Ground-state bootstrap of a soft mode with two components

On the whole of ℝ², with ħ = 1, H = ½(p_x² + p_y²) + V and
  V = (x² + y²) − 0.5(x² + y²)² − 0.5x²y² + 0.5(x² + y²)³ + x.
Bound the ground energy E₀ on both sides.

Bounds, including derived ones, are rounded outwards (lower ones down, upper ones up). Widths, growth factors and percentages come from the printed numbers, and keep two significant digits.

Expanded, V = 0.5x⁶ + 1.5x⁴y² + 1.5x²y⁴ + 0.5y⁶ − 0.5x⁴ − 1.5x²y² − 0.5y⁴ + x² + y² + x. The ground state is invariant under y → −y. The partial derivatives of V are
  V_x = 3x⁵ + 6x³y² + 3xy⁴ − 2x³ − 3xy² + 2x + 1
  V_y = 3x⁴y + 6x²y³ + 3y⁵ − 3x²y − 2y³ + 2y
Stationarity, ⟨[H, O]⟩ = 0, gives
  O = xp_x: ⟨p_x²⟩ = 3⟨x⁶⟩ + 6⟨x⁴y²⟩ + 3⟨x²y⁴⟩ − 2⟨x⁴⟩ − 3⟨x²y²⟩ + 2⟨x²⟩ + ⟨x⟩
  O = yp_y: ⟨p_y²⟩ = 3⟨x⁴y²⟩ + 6⟨x²y⁴⟩ + 3⟨y⁶⟩ − 3⟨x²y²⟩ − 2⟨y⁴⟩ + 2⟨y²⟩
  O = p_x: 3⟨x⁵⟩ + 6⟨x³y²⟩ + 3⟨xy⁴⟩ − 2⟨x³⟩ − 3⟨xy²⟩ + 2⟨x⟩ + 1 = 0
So E₀ = ⟨ε⟩, with ε = 2x⁶ + 6x⁴y² + 6x²y⁴ + 2y⁶ − 1.5x⁴ − 4.5x²y² − 1.5y⁴ + 2x² + 2y² + 1.5x.

Every state has ⟨O†O⟩ ≥ 0, and the ground state also has ⟨O†[H, O]⟩ ≥ 0, as O cannot lower its energy. For O = ∂_x + W, with a polynomial W, these are ⟨P⟩ ≥ 0 and ⟨N⟩ ≥ 0, where
  P = xV_x + W² − W_x, N = ½V_xx − 2WV_x + 0.5|∇W|², and likewise in the other variables.

From below:
  O = ∂_x + 0.56 + 1.4x − 0.08x² − 0.02y² + 0.41x³ + 0.36xy²: P₁ = 3.1681x⁶ + 6.2952x⁴y² + 3.1296x²y⁴ − 0.0656x⁵ − 0.074x³y² − 0.0144xy⁴ − 0.8456x⁴ − 1.9888x²y² + 0.0004y⁴ + 0.2352x³ + 0.3472xy² + 2.6404x² − 0.3824y² + 2.728x − 1.0864
  O = ∂_y + 1.5y − 0.05xy + 0.13x²y + 0.34y³: P₂ = 3.0169x⁴y² + 6.0884x²y⁴ + 3.1156y⁶ − 0.013x³y² − 0.034xy⁴ − 2.6075x²y² − 0.98y⁴ − 0.15xy² − 0.13x² + 3.23y² + 0.05x − 1.5
  ε − 0.5P₁ − 0.5P₂ = 0.41595x⁶ + 1.34395x⁴y² + 1.391x²y⁴ + 0.4422y⁶ + 0.0328x⁵ + 0.0435x³y² + 0.0242xy⁴ − 1.0772x⁴ − 2.20185x²y² − 1.0102y⁴ − 0.1176x³ − 0.0986xy² + 0.7448x² + 0.5762y² + 0.111x + 1.2932
This equals 1.283 + Σ vᵀGv, where the positive pivots of G's Gaussian elimination show that it is a sum of squares:
  v = (xy², x³, y², x², x, 1), G = [0.433, 0.391475, 0.0121, 0.0147, −0.55, −0.0381; 0.391475, 0.41595, 0.00705, 0.0164, −0.547, −0.0412; 0.0121, 0.00705, 0.0038, 0.001075, −0.0112, −0.0029; 0.0147, 0.0164, 0.001075, 0.0168, −0.0176, −0.0032; −0.55, −0.547, −0.0112, −0.0176, 0.7512, 0.0555; −0.0381, −0.0412, −0.0029, −0.0032, 0.0555, 0.0102], pivots ≈ 0.43, 0.062, 0.0032, 0.016, 0.012, 0.0039
  v = (y³, x²y, y), G = [0.4422, 0.479, −0.507; 0.479, 0.561, −0.552; −0.507, −0.552, 0.582], pivots ≈ 0.44, 0.042, 5.2×10⁻⁴
Hence E₀ ≥ 1.283.

From above:
  O = ∂_x + 2.8x + 0.1y²: N₃ = −0.6x⁵y² − 1.2x³y⁴ − 0.6xy⁶ − 16.8x⁶ − 33.6x⁴y² − 16.8x²y⁴ + 0.4x³y² + 0.6xy⁴ + 18.7x⁴ + 25.8x²y² + 1.5y⁴ − 0.4xy² − 14.2x² − 1.68y² − 5.6x + 4.92
  O = ∂_y + 2.6y − 0.1xy: N₄ = 0.6x⁵y² + 1.2x³y⁴ + 0.6xy⁶ − 15.6x⁴y² − 31.2x²y⁴ − 15.6y⁶ − 0.6x³y² − 0.4xy⁴ + 1.5x⁴ + 24.6x²y² + 17.9y⁴ + 0.4xy² − 1.495x² − 13.395y² − 0.26x + 4.38
  −ε − 0.2N₃ − 0.2N₄ + 0.1V_x = 1.36x⁶ + 3.84x⁴y² + 3.6x²y⁴ + 1.12y⁶ + 0.3x⁵ + 0.64x³y² + 0.26xy⁴ − 2.54x⁴ − 5.58x²y² − 2.38y⁴ − 0.2x³ − 0.3xy² + 1.139x² + 1.015y² − 0.128x − 1.76
This equals −2.2 + Σ vᵀGv:
  v = (xy², x³, y², x², x, 1), G = [1.506, 1.2955, 0.13, 0.2437, −1.767, −0.067; 1.2955, 1.36, 0.0763, 0.15, −1.651, 0.0161; 0.13, 0.0763, 0.154, 0.258, −0.083, −0.2275; 0.2437, 0.15, 0.258, 0.762, −0.1161, −0.5194; −1.767, −1.651, −0.083, −0.1161, 2.1778, −0.064; −0.067, 0.0161, −0.2275, −0.5194, −0.064, 0.44], pivots ≈ 1.5, 0.25, 0.14, 0.33, 0.0072, 0.030
  v = (y³, x²y, y), G = [1.12, 1.047, −1.267; 1.047, 1.249, −1.281; −1.267, −1.281, 1.47], pivots ≈ 1.1, 0.27, 0.0022
Hence E₀ ≤ 2.2.

Give weight 1 to x and y and weight 3 to each momentum. Both conditions, for all O up to a total weight, and stationarity, for products of two such O, form a semidefinite program in the moments. Its least and greatest ⟨H⟩ bound E₀, and its duals are checked exactly. The width between the bounds is relative to the zero-point energy, E₀ − min V ≈ 1.69.

constraints | free moments | lower | upper | width | seconds
⟨V⟩ with position moments only | 15 | −0.2815 | none | — | 0.01
weight 3, without ⟨O†[H, O]⟩ ≥ 0 | 14 | 1.30 | none | — | 0.02
weight 3 (12 operators) | 19 | 1.30 | 1.91 | 0.36 | 0.03
weight 4 (21 operators) | 34 | 1.384 | 1.453 | 0.041 | 0.09
weight 5 (33 operators) | 52 | 1.41198 | 1.4154 | 0.0020 | 0.2
weight 6 (51 operators) | 70 | 1.412631 | 1.41280 | 1.0×10⁻⁴ | 0.8
weight 7 (75 operators) | 97 | 1.41267802 | 1.41267831 | 1.7×10⁻⁷ | 2

Trial states give E₀ ≤ 1.424 (Hartree product) and E₀ ≤ 1.41267811 (44 oscillator states a variable). The bootstrap's upper bound passes the first at weight 5.

With constraints left out at weight 5, each bound's distance from the opposite end of the best interval, [1.41267802, 1.41267811], grows by the factor in brackets:

restriction | lower | upper
momenta appear in no product | 1.400 (×18) | 1.86 (×160)
⟨O†O⟩ only without momenta | 0.97 (×630) | 1.60 (×69)
⟨O†[H, O]⟩ ≥ 0 only to weight 4, stationarity kept | 1.4114 (×1.8) | 1.427 (×5.3)
⟨O†O⟩ only to weight 4 | 1.392 (×30) | 1.449 (×13)
no O of weight 5 acts on x | 1.394 (×27) | 1.444 (×12)

The same constraints bound other means. The further columns are uncertified.

mean of | certified at weight 5 | a loose optimum at weight 3, without ⟨O†[H, O]⟩ ≥ 0 | Hartree product state
x | [−0.2709, −0.2687] | −0.29 | −0.26
x² | [0.3195, 0.3217] | 0.34 | 0.31
y² | [0.2596, 0.2609] | 0.27 | 0.26
x²y² | [0.07534, 0.07614] | 0.094 | 0.080
x⁴ | [0.2611, 0.2632] | 0.32 | 0.25
p_x² | [1.0530, 1.0571] | 0.99 | 1.06

O = y + 0.05xy − 0.06x²y − 0.08y³ has zero mean, ⟨O[H, O]⟩ ≤ 0.4149 and ⟨O²⟩ ≥ 0.2174, so E₁ − E₀ ≤ 1.909 (diagonalization gives 1.904). The variance of x is at least 0.246, so the dipole sum rule makes its polarizability at least 4 × 0.246² ≥ 0.242. A Gaussian with variances 0.23 and 0.24, centred at (−0.24, 0), gives E₀ ≤ 1.4721, above the best upper bound by 3.5% of the zero-point energy.